Bose–Hubbard model on the square tube at filling 1

Each site of the infinite square tube (four legs, joined by a ring of rungs at every step) holds any number of bosons, n = b†b. A site has 2 leg bonds and 2 rung bonds.
H = −Σ_leg K_ij − ½ Σ_rung K_ij + Σ u_i, with K_ij = b_i†b_j + h.c. and u = 6n(n − 1).
Bound e, the lowest energy per site at mean density ⟨n⟩ = 1.

Bounds and percentage ranges are rounded outwards (lower ends down, upper ends up). Gaps and other percentages come from the printed numbers.

Anderson's bound writes H as a sum of overlapping cluster Hamiltonians h, each at least its lowest level. A chemical potential handles the density: replacing u by v = u − n shifts e by −1. Each h conserves N = Σ n, so small N can be diagonalized (levels at or near the minimum are rounded down, to certified floors). For the tail of large N, h is bounded by a sum of one-site floors, since ±K_ij ≤ n_i + n_j.
A leg bond has h = −K₁₂ + (1/3)(v₁ + v₂). On |1, 1⟩, |2, 0⟩ (symmetrized) it is [−2/3, −2; −2, 10/3]. For N = 0…2 the lowest levels are 0, −1.333, −1.4951. For whole n the floor is 2n² − (10/3)n ≥ 3n − 14/3 on each end, so h ≥ 3N − 28/3, which is at least −0.3334 from N = 3 on.
A rung bond has 1/2 times the h of a leg bond.
So e ≥ 1 − 1.4951 − 0.7476 ≥ −1.243.

For the star of bonds around a site, let h be 0.68u − 3.13n at the centre, plus the mean of 0.24u − 0.7n − K over its 2 leg neighbours, plus the mean of 0.08u − 0.5K over its 2 rung neighbours. For N = 0…9 the lowest levels are 0, −3.335, −3.981, −4.379, −4.498, −4.5021, −4.233, −3.809, −3.209, −2.431. For whole n the floor is 4.08n² − 8.71n ≥ 0.7n − 5.33 on the centre, 0.72n² − 1.57n ≥ 0.7n − 1.66 on each of 2 tips and 0.24n² − 0.49n ≥ 0.7n − 1.42 on each of 2 tips, so h ≥ 0.7N − 11.49, which is at least −4.49 from N = 10 on. The stars add up to H with u replaced by u − 3.83n, so e ≥ 3.83 − 4.5021 ≥ −0.673.

Trial states bound e from above. The best Gutzwiller product of one-site states that was found has probabilities P(0), P(1), … ≈ 0.090, 0.821, 0.088, 0.001, <0.001, … with |⟨b⟩| = 0.67. From its unrounded amplitudes, on-site energy 1.1 and hopping −1.348 give e ≤ −0.248. Products of clusters of 2 sites, holding 1/2 of the leg bonds, give −0.313. A pair gas starts from n = 1 everywhere, with energy 0. Exciting a bond to (|2, 0⟩ + |0, 2⟩)/√2 costs Δ = 12, with matrix element τ = 2 and 1 on leg and rung bonds. Let ψ be the square root of a distribution that excites disjoint bonds with weight y² each, y = 0.15 and 0.075. As ψ ≥ 0 and no off-diagonal element of H is positive, other hops can be dropped, and a bond that is excited with probability w adds at most w(Δ − 2τ/y). The monomer–dimer recursion gives w ≥ 0.02066 and 0.005086. With 1 and 1 bonds per site that adds at most −0.377, so e ≤ −0.377. Matrix-product states of bond dimension 2, 4, 8 and 12 give −0.312, −0.358, −0.422 and −0.445.

In the table, a cluster's bonds first have equal weights within a class, each with its share of its ends. Then each u, n and bond gets its own weight. The chemical potential is optimized for every entry. Sectors up to the listed N are certified one by one, on symmetric states, which hold the lowest level by Perron–Frobenius. A double star is a bond and every bond that touches it. 'With all neighbours' adds every adjacent site, and all bonds among them. Gaps from the reweighted bounds to −0.445 are relative to T = 1.26, the size of the hopping energy in the matrix-product state.
clusters | sites | N ≤ | states in the largest sector | e ≥ (equal) | e ≥ (reweighted) | gap | seconds
bonds | 2, 2 | 24 | 13 | −1.243 | −1.243 | 63% | 0.1
4-rings | 4, 4 | 8 | 45 | −0.963 | −0.849 | 32% | 0.09
stars | 5 | 9 | 245 | −0.718 | −0.673 | 18% | 0.2
two 4-rings on one bond | 6, 6, 6 | 11 | 2184 | −0.759 | −0.659 | 17% | 2
double stars | 8, 8 | 17 | 58773 | −0.666 | −0.590 | 12% | 53
bonds with all neighbours | 8, 8 | 17 | 88605 | −0.676 | −0.588 | 11% | 88
sections 2 sites long | 8 | 14 | 7812 | −0.747 | −0.747 | 24% | 0.8

Once averaged over the lattice's symmetries, a state has the same ⟨n⟩, ⟨u⟩ and ⟨K⟩ throughout each class, and reweighting exploits that. The optimum of the equally weighted bonds with all neighbours has these uncertified averages:
part | averages | its best share of the class's u or K
α: 2 sites of degree 4 | ⟨n⟩ = 1.00, ⟨u⟩ = 0.81 | 0.76
β: 2 sites of degree 1 | ⟨n⟩ = 1.00, ⟨u⟩ = 0.54 | 0.10
γ: 4 sites of degree 2 | ⟨n⟩ = 1.00, ⟨u⟩ = 0.74 | 0.13
1 leg bond α–α | ⟨K⟩ = 0.88 | 0.48
2 leg bonds α–β | ⟨K⟩ = 1.04 | 0.46
4 rung bonds α–γ | ⟨K⟩ = 0.66 | 0.98
2 leg bonds γ–γ | ⟨K⟩ = 1.20 | 0.05
δ: 2 sites of degree 4 | ⟨n⟩ = 1.00, ⟨u⟩ = 0.89 | 0.01
ε: 4 sites of degree 2 | ⟨n⟩ = 1.00, ⟨u⟩ = 0.70 | <0.01
ζ: 2 sites of degree 2 | ⟨n⟩ = 1.00, ⟨u⟩ = 0.60 | <0.01
1 rung bond δ–δ | ⟨K⟩ = 0.71 | 0.01
4 leg bonds δ–ε | ⟨K⟩ = 1.03 | 0.01
2 rung bonds δ–ζ | ⟨K⟩ = 0.73 | 0.01
2 rung bonds ε–ε | ⟨K⟩ = 0.84 | <0.01
1 rung bond ζ–ζ | ⟨K⟩ = 1.02 | <0.01
After reweighting, ⟨u⟩ = 0.64 to 0.83 on sites, ⟨K⟩ = 0.99 on leg bonds and ⟨K⟩ = 0.84 on rung bonds. Leaving the weights of n, of u or of the bonds unoptimized gives −0.635, −0.664 or −0.664. With all weights free, also making equivalent sites agree on every P(n) up to n = 4 gives −0.587. Thus −0.587 ≤ e ≤ −0.445, and the Gutzwiller bound is too high by 15% to 27% of T.

With the hopping scaled by s, using reweighted two 4-rings on one bond:
s | e ≥ | Gutzwiller e ≤ | its largest |⟨b⟩|
1/4 | −0.033 | 0.000 | 0
1/2 | −0.141 | 0.000 | 0
3/4 | −0.344 | −0.013 | 0.37
5/4 | −1.082 | −0.649 | 0.78
3/2 | −1.590 | −1.139 | 0.83
2 | −2.756 | −2.267 | 0.89
As e is concave in s, the true hopping energy at s = 1 is at least (−1.59 + 0.445)/0.5 = −2.29 and at most (−0.445 + 0.141)/0.5 = −0.608.